Interstitial ordering on the hexagonal lattice of chains, with V₁, V₂ and W

The infinite hexagonal lattice of chains consists of the integer points (x, y, z), with metric R² = 3x² + 3xy + 3y² + 2z². Each site has an occupation n = 0 or 1, and H = Σ V nᵢnⱼ + Σ W nᵢnⱼnₖ, counting each pair once, with couplings labelled by symmetry class. The particles model guest atoms in the octahedral holes of an hcp metal, ignoring any lower symmetry of the host. W acts on every image of the equilateral triangle (0,0,0), (1,0,0), (0,1,0) (2 per site).

class | R² | example | pairs per site
1 | 2 | (0,0,0) to (0,0,1) | 1
2 | 3 | (0,0,0) to (1,0,0) | 3

Bound the least energy per site E₀ at each filling θ from 0 to 1, for (V₁, V₂, W) = (20, 9, 6), (3, 1, −1), (12, −4, 5), (6, 2, −1) and (20, −14, −9).

With spatial averages θ = ⟨n⟩, P = ⟨nᵢnⱼ⟩ and T = ⟨nᵢnⱼnₖ⟩, the energy per site is E = V₁P₁ + 3V₂P₂ + 2WT. An inequality that holds in every state of a small cluster can be averaged over all the cluster's symmetry images. That makes it a linear constraint on these moments in any configuration, periodic or not. Below, a, b, c, … are the values on a cluster's sites, in order, and brackets give the classes of their pairs. Coexisting domains of two structures attain the chord between their points (θ, E). Kanamori's method proves a chord to be E₀ by writing E minus the chord as a sum of nonnegative terms.

For (20, 9, 6), E = 20P₁ + 27P₂ + 12T. A search of periodic cells suggests these structures, with moments (θ, P₁, P₂, T):
I: the empty lattice; (0, 0, 0, 0); E = 0
II: particles only where x − y − z ≡ 0 mod 3 (3-site cell); (1/3, 0, 0, 0); E = 0
III: particles only where y + z ≡ 0 mod 2 (2-site cell); (1/2, 0, 1/6, 0); E = 9/2
IV: vacancies only where x − y − z ≡ 0 mod 3 (3-site cell); (2/3, 1/3, 1/3, 0); E = 47/3
V: the full lattice; (1, 1, 1, 1); E = 59

Chord I–II is exact, as E = 20P₁ + 27P₂ + 12T ≥ 0.
On the equilateral triangle a (0,0,0), b (1,0,0), c (0,1,0) [all pairs in class 2], the integer N = a+b+c has ⟨N⟩ = 3θ and ⟨N²⟩ = 3θ + 6P₂, so (N−1)(N−2) ≥ 0 gives L₁ = 1 − 3θ + 3P₂ ≥ 0.
Chord II–III is exact, as E − (27θ − 9) = 9L₁ + 20P₁ + 12T ≥ 0.
On (0,0,0), (0,0,1) [in class 1], L₂ = ⟨(1−a)(1−b)⟩ = 1 − 2θ + P₁ ≥ 0.
Chord III–IV is exact, as E − (67θ − 29) = 9L₁ + 20L₂ + 12T ≥ 0.
On (0,0,0), (1,0,0) [in class 2], L₃ = ⟨(1−a)(1−b)⟩ = 1 − 2θ + P₂ ≥ 0.
On the equilateral triangle a (0,0,0), b (1,0,0), c (0,1,0) [all pairs in class 2; abc in T], ⟨a(1−b)(1−c) + b(1−a)(1−c) + c(1−a)(1−b)⟩ = 3θ − 6P₂ + 3T, so L₄ = θ − 2P₂ + T ≥ 0.
Chord IV–V is exact, as E − (130θ − 71) = 20L₂ + 51L₃ + 12L₄ ≥ 0.

So at chemical potential μ the ground state has θ = 1/3 for 0 < μ < 27, θ = 1/2 for 27 < μ < 67 and θ = 2/3 for 67 < μ < 130. A linear program at fixed θ also bounds E₀, starting from the range that the one-site moment leaves each term alone (Fréchet's inequalities). The table gives its bound at the θ of II, III and IV as larger clusters are admitted, and the worst gap there, relative to the 79/9 by which IV beats a random arrangement with the same θ, which has E = 220/9.

θ | 1/3 | 1/2 | 2/3 | gap
each term alone (Fréchet) | 0 | 0 | 47/3 | 51%
plus L on ≤ 3 sites | 0 | 9/2 | 47/3 | 0

For (3, 1, −1), E = 3P₁ + 3P₂ − 2T. The candidates are:
I: θ = 0, E = 0
II: θ = 1/3, E = 0
III: θ = 1/2, E = 1/2
VI: vacancies only where 2x − 2y + 3z ≡ 0, 2 mod 6 (6-site cell); (2/3, 1/3, 1/2, 1/2); E = 3/2
V: θ = 1, E = 4

On the sites of L₄, ⟨ab(1−c) + ac(1−b) + bc(1−a)⟩ = 3P₂ − 3T, so L₅ = P₂ − T ≥ 0.
Chord I–II is exact, as E = 2L₅ + 3P₁ + P₂ ≥ 0.
On a (0,0,0), b (1,0,0), c (0,1,0), d (0,0,1), e (1,0,1), f (0,1,1), add these lines, whose means follow the arrows:
  −(a + b + c + d + e + f) → −6θ
  ad + be + cf → 3P₁
  ab + ac + bc + de + df + ef → 6P₂
  −2(abc + def) → −4T
Over 2⁶ states the least sum is −2, so L₆ = 2 − 6θ + 3P₁ + 6P₂ − 4T ≥ 0.
Chord II–III is exact, as E − (3θ − 1) = (1/2)L₆ + (3/2)P₁ ≥ 0.
Chord III–VI is exact, as E − (6θ − 5/2) = (3/2)L₂ + (1/2)L₆ ≥ 0.
On the sites of L₄, L₇ = ⟨(1−a)(1−b)(1−c)⟩ = 1 − 3θ + 3P₂ − T ≥ 0.
Chord VI–V is exact, as E − ((15/2)θ − 7/2) = 3L₂ + (3/2)L₅ + (1/2)L₇ ≥ 0.
So θ = 1/3 for 0 < μ < 3, θ = 1/2 for 3 < μ < 6 and θ = 2/3 for 6 < μ < 15/2. At θ = 1/2 the linear program's bound, with Fréchet's inequalities always kept, drops from 1/2 to 1/4 without L₆. No other single L matters there.

For (12, −4, 5), E = 12P₁ − 12P₂ + 10T. The candidates are:
I: θ = 0, E = 0
VII: particles only where 2x − 2y + 3z ≡ 0, 2 mod 6 (6-site cell); (1/3, 0, 1/6, 0); E = −2
III: θ = 1/2, E = −2
IV: θ = 2/3, E = 0
V: θ = 1, E = 10

Chord I–VII is exact, as E + 6θ = 6L₄ + 12P₁ + 4T ≥ 0.
On the sites of L₆, add:
  ad + be + cf → 3P₁
  −(ab + ac + bc + de + df + ef) → −6P₂
  2(abc + def) → 4T
Over 2⁶ states the least sum is −1, so L₈ = 1 + 3P₁ − 6P₂ + 4T ≥ 0.
Chord VII–III is exact, as E + 2 = 2L₈ + 6P₁ + 2T ≥ 0.
Chord III–IV is exact, as E − (12θ − 8) = 6L₂ + 2L₈ + 2T ≥ 0.
Chord IV–V is exact, as E − (30θ − 20) = 12L₂ + 8L₃ + 10L₄ ≥ 0.
So θ = 1/3 for −6 < μ < 0, θ = 1/2 for 0 < μ < 12 and θ = 2/3 for 12 < μ < 30. At θ = 1/2 the linear program's bound drops from −2 to −3 without L₈. No other single L matters there.

For (6, 2, −1), E = 6P₁ + 6P₂ − 2T. The candidates are:
I: θ = 0, E = 0
II: θ = 1/3, E = 0
III: θ = 1/2, E = 1
V: θ = 1, E = 10

Chord I–II is exact, as E = 2L₅ + 6P₁ + 4P₂ ≥ 0.
Chord II–III is exact, as E − (6θ − 2) = L₁ + (1/2)L₆ + (9/2)P₁ ≥ 0.
Chord III–V is exact, as E − (18θ − 8) = 6L₂ + 2L₇ ≥ 0.
So θ = 1/3 for 0 < μ < 6 and θ = 1/2 for 6 < μ < 18.

For (20, −14, −9), E = 20P₁ − 42P₂ − 18T. The candidates are:
I: θ = 0, E = 0
VIII: particles only where z ≡ 0 mod 2 (2-site cell); (1/2, 0, 1/2, 1/2); E = −30
V: θ = 1, E = −40

Chord I–VIII is exact, as E + 60θ = 60L₄ + 78L₅ + 20P₁ ≥ 0.
Chord VIII–V is exact, as E − (−20θ − 20) = 20L₂ + 60L₄ + 78L₅ ≥ 0.
So θ = 1/2 for −60 < μ < −20.

The searches whose results were kept took 1 s.